Casimir bounds for a Heisenberg magnet in a field on an infinite sawtooth chain

Site i has spin sᵢ and spin vector Sᵢ (ħ = 1). H is the sum of h over all shifts of the site numbers by multiples of 2. Enclose the ground-state energy per cell, e₀, for
  (a) h = 2S₁·S₂ + S₁·S₃ + 2S₂·S₃ − 7(S₁ᶻ + S₂ᶻ), with all spins 1
  (b) h = S₁·S₂ + S₁·S₃ + 2S₂·S₃ − 6(S₁ᶻ + S₂ᶻ), with spin 1/2 on site 1; 3/2 on site 2

Bounds are rounded outwards (lower ones down, upper ones up). Percentages come from the rounded numbers as printed.

(a) Giving each term its own lowest eigenvalue, e₀ ≥ −24. Larger blocks can do better, and the addition of angular momenta solves some of them. Translates of a term count as the same term.

If the spins of two groups of sites add up to p ≥ q, the scalar product of their spin vectors is at least −q(p + 1). Two groups of sites whose spins add up to p and q have, at total spin S, a scalar product of at least [S(S+1) − p(p+1) − q(q+1)]/2. When a block's field μ equals one of its allowed values of S, S(S+1)/2 − μS is least there. Allowing single bonds to take shares of the field, write h as the sum of the left sides in
  S₃·S₁ ≥ −1·2 = −2
  2[S₃·S₂ − 2(S₂ + S₃)ᶻ] ≥ 2[(6 − 2·2)/2 − 4] = −6
  S₁·S₂ − (S₁ + S₂)ᶻ ≥ (2 − 2·2)/2 − 1 = −2
  S₁·S₂ − 2(S₁ + S₂)ᶻ ≥ (6 − 2·2)/2 − 4 = −3
The shared terms add up: −2·2 − 1 − 1·2 = −7 for S₁ᶻ, S₂ᶻ; 1 + 1 = 2 for S₁·S₂. So e₀ ≥ −13.

Allowing stars (a site with some of its neighbours), write h as the sum of the left sides in
  S₁·S₂ − (S₁ + S₂)ᶻ ≥ −2
  S₃·(S₁ + S₂) − 2(S₁ + S₂ + S₃)ᶻ ≥ (6 − 2 − 6)/2 − 4 = −5
  S₃·(S₂ + S₄) − 2(S₂ + S₃ + S₄)ᶻ ≥ −5
Here 1 + 1 = 2 for S₁·S₂, S₂·S₃; −1 − 1·4 − 1·2 = −7 for S₁ᶻ; −1 − 1·2 − 1·4 = −7 for S₂ᶻ. So e₀ ≥ −12.

Over all pairs of a group with total spin S, Σ Sᵢ·Sⱼ = [S(S+1) − Σ sᵢ(sᵢ+1)]/2. Allowing fully connected groups, write h as the sum of the left sides in
  (1/4)[S₃·S₂ − 2(S₂ + S₃)ᶻ] ≥ (1/4)[(6 − 2·2)/2 − 4] = −3/4
  (1/4)[S₁·S₂ − 2(S₁ + S₂)ᶻ] ≥ −3/4
  (1/4)[S₃·(S₂ + S₄) − 2(S₂ + S₃ + S₄)ᶻ] ≥ (1/4)[(6 − 2 − 6)/2 − 4] = −5/4
  (1/2)[S₃·(S₂ + S₄) − 3(S₂ + S₃ + S₄)ᶻ] ≥ (1/2)[(12 − 2 − 6)/2 − 9] = −7/2
  S₁·S₂ + S₁·S₃ + S₂·S₃ − 2(S₁ + S₂ + S₃)ᶻ ≥ (6 − 3·2)/2 − 4 = −4
Here 1/4 + 1/4 + 1/2 + 1 = 2 for S₂·S₃, S₁·S₂; −(1/4)·2 − (1/4)·2 − (1/4)·2 − (1/2)·3 − 1·4 = −7 for S₁ᶻ; −(1/4)·2 − (1/4)·2 − (1/4)·4 − (1/2)·6 − 1·2 = −7 for S₂ᶻ. So e₀ ≥ −41/4 = −10.25.

For an upper bound, take the state, repeated every four sites, with
  S₄ + S₆ (spin 2) and S₅ coupled to spin 2 up, with scalar product −1 and ⟨S₄ᶻ⟩ = ⟨S₆ᶻ⟩ = 5/6, ⟨S₅ᶻ⟩ = 1/3
  S₃ᶻ = 1
In a group of sites at its largest spin p, Sᵢ acts as sᵢ/p times the group's spin, and an inner bond gives sᵢsⱼ. The moments follow from a rule: if spins p and q are coupled to total spin S with Sᶻ = S, the first has the mean z component [S(S+1) + p(p+1) − q(q+1)]/(2S + 2). A bond between separate factors of the state gives ⟨Sᵢᶻ⟩⟨Sⱼᶻ⟩. Two cells give e₀ ≤ [2·(−1/2) + 1/3 + 2·(5/6) + 2·(5/6) + 1/3 + 2·(−1/2) − 7·3]/2 = −19/2 = −9.5.

Hence −10.25 ≤ e₀ ≤ −9.5, a gap of 7.9% of the trial energy's depth below the spectrum's mean (at 0). A ring of 8 sites gives −9.500 (uncertified).

(b) Term by term, e₀ ≥ −33/2.

Allowing single bonds to take shares of the field, write h as the sum of the left sides in
  S₃·S₁ ≥ −(1/2)·(3/2) = −3/4
  2[S₃·S₂ − 2(S₂ + S₃)ᶻ] ≥ 2[(6 − 3/4 − 15/4)/2 − 4] = −13/2
  S₁·S₂ − 2(S₁ + S₂)ᶻ ≥ (6 − 3/4 − 15/4)/2 − 4 = −13/4
Here −2·2 − 1·2 = −6 for S₁ᶻ, S₂ᶻ. So e₀ ≥ −21/2 = −10.5.

Allowing stars, write h as the sum of the left sides in
  2[S₃·S₂ − 2(S₂ + S₃)ᶻ] ≥ −13/2
  S₁·S₂ − 2(S₁ + S₂)ᶻ ≥ −13/4
  (1/2)S₃·(S₁ + S₅) ≥ −(1/2)·(1/2)·2 = −1/2
Here −2·2 − 1·2 = −6 for S₁ᶻ, S₂ᶻ; (1/2)·2 = 1 for S₁·S₃. So e₀ ≥ −41/4 = −10.25.

Allowing fully connected groups, write h as the sum of the left sides in
  S₃·S₂ − 2(S₂ + S₃)ᶻ ≥ −13/4
  (4/21)S₃·(S₁ + S₅) ≥ −(4/21)·(1/2)·2 = −4/21
  (8/21)[S₃·(S₂ + S₄) − (7/2)(S₂ + S₃ + S₄)ᶻ] ≥ (8/21)[(63/4 − 3/4 − 12)/2 − 49/4] = −86/21
  (3/14)[S₁·S₂ + S₁·S₃ + S₂·S₃ − (3/2)(S₁ + S₂ + S₃)ᶻ] ≥ (3/14)[(15/4 − 2·(3/4) − 15/4)/2 − 9/4] = −9/14
  (17/42)[S₁·S₂ + S₁·S₃ + S₂·S₃ − (5/2)(S₁ + S₂ + S₃)ᶻ] ≥ (17/42)[(35/4 − 2·(3/4) − 15/4)/2 − 25/4] = −51/28
Here 1 + 8/21 + 3/14 + 17/42 = 2 for S₂·S₃; −1·2 − (8/21)·(7/2) − (3/14)·3 − (17/42)·5 = −6 for S₁ᶻ; −1·2 − (8/21)·7 − (3/14)·(3/2) − (17/42)·(5/2) = −6 for S₂ᶻ; (4/21)·2 + 3/14 + 17/42 = 1 for S₁·S₃; 8/21 + 3/14 + 17/42 = 1 for S₁·S₂. So e₀ ≥ −10.

For an upper bound, take the state, repeated every four sites, with
  S₂ + S₅ (spin 2) and S₃ coupled to spin 3/2 up, with scalar product −3/2 and ⟨S₂ᶻ⟩ = 27/20, ⟨S₃ᶻ⟩ = −3/10, ⟨S₅ᶻ⟩ = 9/20
  S₄ᶻ = 3/2
Two cells give e₀ ≤ [(9/20)·(27/20) + (9/20)·(−3/10) + 2·(−9/8) + (−3/10)·(3/2) − 3/8 + 2·(3/2)·(9/20) − 6·3]/2 = −7701/800 ≤ −9.6262.

Hence −10 ≤ e₀ ≤ −9.6262, a gap of 3.9% of the trial energy's depth below the spectrum's mean (at 0). A ring of 8 sites gives −9.685.